A static Holstein distortion of the infinite-U Hubbard model on a branched chain with eight sites per cell at n = 1/4

Spin-½ electrons move on an infinite one-dimensional lattice with sites A, B, C, D, E, F, G and L in each cell, and the operators c are projected so that no site is doubly occupied. Each cell's bonds, with the far end's cell offset in brackets, are of four types:
  α: A–C, E–G
  β: A–D, E–L
  γ: B–D, F–L
  δ: D–L, L–D(1)
Coordination numbers are 2 for A and E, 1 for B, C, F and G, and 4 for D and L.

  H = −Σ_bonds t T_ij,

with T_ij = Σ_σ (c†_iσ c_jσ + h.c.) and n_i = n_i↑ + n_i↓. Here t = 1. There are n = 1/4 electrons per site, or 2 per cell, and e is the ground-state energy per site. A static distortion adds u n_i to H on D, and subtracts it on L, at an elastic cost Ku² per site, with |u| ≤ 4. For which K does the minimum of Φ = e(u) + Ku² provably lie at u ≠ 0, and where?

Bounds on e, Φ and |u| are rounded outwards (lower ones down, upper ones up), and the limits on K down. Gaps come from the printed numbers.

Lower bounds come from Anderson's argument. In a symmetry-averaged state equivalent terms have equal means, so one cell of H − μ Σ n_i has the same mean as any cluster operator h with the same total coefficient for each type of term. That mean is at least the lowest level of h over all particle numbers, or the sum of these if several clusters share h. The equivalent sites are A ~ E, B ~ F, C ~ G and D ~ L. At u ≠ 0 only the symmetries that keep the distortion count, so some types split. The coefficients are optimized on the sites A0 B0 C0 D0 L0 (I) and D0 E0 F0 G0 L0 (II), and then on A0 B0 C0 D0 E0 F0 G0 L0 D1, there with T_ij and S_i·S_j allowed on further pairs (S_i the spin at i), in 1 s a point. Sites are named by position, so B1 is site B of cell 1. Upper bounds are from matrix-product states of bond dimension up to 56. The gap between the two is given relative to the energy 0.4612 that the undistorted trial state gains over uncorrelated sites, filled at random. At u = 0 these have energy 0.

At u = 0, with sites numbered from 1 as listed, the coefficients on five sites, at μ = −1.02, round to
  h on I = −1.04 T_13 − 1.04 T_14 − 1.04 T_24 − 1.04 T_45 + 1.06 n_1 + 1.06 n_2 + 1.06 n_3 + 0.92 n_4 + 0.14 n_5.
  h on II = −0.96 T_24 − 0.96 T_25 − 0.96 T_35 − 0.96 T_15 + 0.98 n_2 + 0.98 n_3 + 0.98 n_4 + 0.13 n_1 + 0.85 n_5.
With 0, 1, 2, … electrons the lowest levels are about 0.00, −1.102, −1.100, −0.39, 1.40, 4.24 on I; 0.00, −1.016, −1.014, −0.36, 1.29, 3.92 on II. The proved minima give e ≥ [−1.1021 − 1.0163 − 1.02 × 2]/8 = −0.5198. A separate certificate, not shown, has less rounded coefficients, and its own minima over all particle numbers give −0.5196.

At u = 2, the coefficients on five sites, at μ = −1.02, round to
  h on I = −T_13 − T_14 − T_24 − 1.05 T_45 + 2.88 n_4 + 0.06 n_5 + 1.02 n_1 + 1.02 n_2 + 1.02 n_3.
  h on II = −0.95 T_15 − T_24 − T_25 − T_35 + 0.14 n_1 − 1.04 n_5 + 1.02 n_2 + 1.02 n_3 + 1.02 n_4.
The levels are about 0.00, −0.565, −0.560, 0.22, 2.09, 6.00 on I; 0.00, −2.115, −2.110, −1.59, −0.12, 2.16 on II. The proved minima give e ≥ [−0.5647 − 2.1146 − 1.02 × 2]/8 ≥ −0.5900. A separate certificate with less rounded coefficients gives −0.5895.

The table's other lower bounds, including all those on 9 sites, come from separate certificates that are not shown. Unless stated otherwise, what follows uses the better lower bound in each row.
u | lower bound, 5 sites | lower bound, 9 sites | upper bound | gap
0 | −0.5196 | −0.4794 | −0.4612 | 3.9%
0.25 | −0.5208 | −0.4859 | – | –
0.5 | −0.5243 | −0.4901 | −0.4667 | 5.1%
1 | −0.5380 | −0.5055 | −0.4827 | 4.9%
1.5 | −0.5601 | −0.5295 | −0.5082 | 4.6%
2 | −0.5895 | −0.5610 | −0.5417 | 4.2%
2.5 | −0.6249 | −0.5986 | −0.5815 | 3.7%
3 | −0.6653 | −0.6412 | −0.6260 | 3.3%
4 | −0.7572 | −0.7369 | – | –

The lattice distorts if some trial state has Φ below the lower bound at u = 0:
  u = 0.5: −0.4667 is too high
  u = 1: (−0.4794 + 0.4827)/1² proves it for K < 0.003
  u = 1.5: (−0.4794 + 0.5082)/1.5² proves it for K < 0.012
  u = 2: (−0.4794 + 0.5417)/2² proves it for K < 0.015
  u = 2.5: (−0.4794 + 0.5815)/2.5² proves it for K < 0.016
  u = 3: (−0.4794 + 0.6260)/3² proves it for K < 0.016
So u ≠ 0 for every K < 0.016. The bound from five sites would reach K < 0.011. If the trial energy at u = 0 were exact, the limit would be 0.022.

A symmetry reverses u, and e is concave in u since H is linear in it. So between grid points e lies above the chords of the lower bounds. At K = 0.013 the best trial state has Φ ≤ −0.6260 + 0.013 × 3² ≤ −0.5090.
range of u | slope of the chord | Φ is at least | verdict
0 to 0.25 | −0.026 | −0.4851 | excluded
0.25 to 0.5 | −0.0168 | −0.4869 | excluded
0.5 to 1 | −0.0308 | −0.4925 | excluded
1 to 1.5 | −0.048 | −0.5003 | excluded
1.5 to 2 | −0.063 | −0.5090 | possible
2 to 2.5 | −0.0752 | −0.5174 | possible
2.5 to 3 | −0.0852 | −0.5242 | possible
3 to 4 | −0.0957 | −0.5303 | possible
Solving for the crossings, and rounding outwards, leaves 2 ≤ |u| ≤ 4.

At K = 0.009, u = 3 gives Φ ≤ −0.5450, which leaves 2.56 ≤ |u| ≤ 4. At K = 0.03, u = 0 gives Φ ≤ −0.4612, which leaves |u| ≤ 1.53. At K = 0.08, u = 0 gives Φ ≤ −0.4612, which leaves |u| ≤ 0.65.